Exact dimer ground states of a spin-½ chain with two dimers and a lone spin per cell

Each cell n ∈ ℤ has spins aₙ, bₙ, cₙ, dₙ and fₙ of length ½ (ħ = 1), in that order. With Tₙ = aₙ + bₙ and Uₙ = cₙ + dₙ,

H = D + λV, D = Σₙ [0.5 Tₙ² + 0.5 Uₙ²], V = Σₙ [fₙ·Tₙ₊₁ + dₙ·Tₙ − aₙ₊₁·Uₙ].

Singlets on these dimers have energy 0. Bracket the range −λ₋ ≤ λ ≤ λ₊ in which no state is lower.

Bounds are rounded outwards (lower ones down, upper ones up), but values after ≈ are rounded to the nearest. Percentages come from the printed bounds.

If C is a spin, or a sum of spins, outside a dimer of total spin T, and has length at most ℓ, then −r T²/2 ≤ C·T ≤ ℓ T²/2, with r = 1 for ℓ = ½ and ℓ + 1 otherwise, the triplet being the worst case. H ≥ 0 as long as each dimer's term in D pays for its terms in λV.

For λ > 0, the terms of V, grouped by dimer, obey (fₙ₋₁ + dₙ)·Tₙ ≥ −2 Tₙ²/2 and −aₙ₊₁·Uₙ ≥ −(1/2) Uₙ²/2, so λ₊ ≥ 1/2. H is also the sum of the translates of

0.5 T₂² + 0.5 U₂² + λ[f₁·T₂ + d₂·T₂ − a₃·U₂],

which on f₁…a₃ first turns negative at |λ| = 0.6956 for total spin ½, 0.6956 for 3/2 and 1.3333 for 5/2 (and no sooner for any other), so λ₊ ≥ 0.695.

Any state with ⟨λV⟩ < 0 wins once |λ| > ⟨D⟩/|⟨V⟩|. Trial states that gained little or nothing are left out. As a product state that repeats every cell, couple a₁ + c₁ (spin 1) with d₁ to total spin ½, pointing up, so that, for example, ⟨a₁·d₁⟩ = −1/2, ⟨aᶻ₁⟩ = 1/3 and ⟨dᶻ₁⟩ = −1/6; couple f₁ with b₂ to a singlet, so that ⟨f₁·b₂⟩ = −3/4. Per cell this has ⟨D⟩ = 1 and ⟨V⟩ = −47/36, so λ₊ ≤ 36/47 ≈ 0.7660. The best state of a finite run, with singlets and unpolarized lone spins elsewhere, gives λ₊ ≤ 0.7388 on f₁…d₂ (total spin ½), 0.7145 on f₁…b₃ (0) and 0.7062 on f₁…d₃ (0). Matrix-product states of bond dimension χ give λ₊ ≤ 1.1101/1.5773 ≤ 0.7038 (χ = 8), 0.9791/1.3931 ≤ 0.7029 (χ = 16) and 0.8556/1.2197 ≤ 0.7015 (χ = 32). Sharing each term among its copies in a cluster, equally or optimally, gives these lower bounds on λ₊:

best cluster tried of each length | equal shares | optimized | short of 0.7015 by | time
f₁…a₃ | 0.6955 | 0.6955 | 0.86% | 0.02 s
d₁…a₃ | 0.6955 | 0.6955 | 0.86% | 0.03 s
c₁…a₃ | 0.620 | 0.6970 | 0.64% | 0.05 s
f₁…d₃ | 0.658 | 0.6971 | 0.63% | 0.1 s
a₁…a₃ | 0.444 | 0.6980 | 0.50% | 0.4 s
f₁…a₄ | 0.6955 | 0.6989 | 0.37% | 2 s

So 0.6989 ≤ λ₊ ≤ 0.7015. The lower bound comes from the row f₁…a₄, and the upper from the state with χ = 32, by separate certificates that are not printed.

For λ < 0, the terms of −V, grouped by dimer, obey −(fₙ₋₁ + dₙ)·Tₙ ≥ −Tₙ²/2 and aₙ₊₁·Uₙ ≥ −Uₙ²/2, so λ₋ ≥ 1. H is also the sum of the translates of

0.5 T₂² + 0.49 U₁² + 0.01 U₂² + λ[f₁·T₂ + d₂·T₂ − a₂·U₁],

which on c₁…d₂ first turns negative at |λ| = 1.0051 for total spin ½, 1.0074 for 3/2, 1.0200 for 5/2 and 4.0000 for 7/2, so λ₋ ≥ 1.005.

As a product state that repeats every two cells, couple f₁ + a₂ (spin 1) with c₁ to total spin ½, pointing down, so that, for example, ⟨c₁·f₁⟩ = −1/2, ⟨fᶻ₁⟩ = −1/3 and ⟨cᶻ₁⟩ = 1/6; likewise f₂ + a₃ with c₂, pointing up; point b₁, d₁ up and b₂, d₂ down. Per cell this has ⟨D⟩ = 7/4 and ⟨V⟩ = 3/2, so λ₋ ≤ 7/6 ≈ 1.1667. Finite runs give λ₋ ≤ 1.1294 on c₁…d₂ (total spin ½), 1.1238 on f₁…b₃ (1), 1.0765 on f₁…d₃ (1) and 1.0608 on c₁…d₃ (0). Matrix-product states give λ₋ ≤ 1.7573/1.6889 ≤ 1.0405 (χ = 4), 1.5450/1.5074 ≤ 1.025 (χ = 8) and 1.4898/1.4564 ≤ 1.023 (χ = 16). The shares printed above for c₁…d₂ are rounded, so its optimized bound below is higher. Clusters give these lower bounds on λ₋:

best cluster tried of each length | equal shares | optimized | short of 1.023 by | time
c₁…d₂ | 0.793 | 1.006 | 1.7% | 0.02 s
b₁…d₂ | 0.793 | 1.006 | 1.7% | 0.03 s
a₁…d₂ | 0.616 | 1.009 | 1.4% | 0.07 s
f₁…d₃ | 0.698 | 1.011 | 1.2% | 0.2 s
d₁…d₃ | 0.698 | 1.011 | 1.2% | 0.5 s
c₁…d₃ | 0.856 | 1.0148 | 0.80% | 3 s

So 1.0148 ≤ λ₋ ≤ 1.023. The lower bound comes from the row c₁…d₃, and the upper from the state with χ = 16, by separate certificates that are not printed.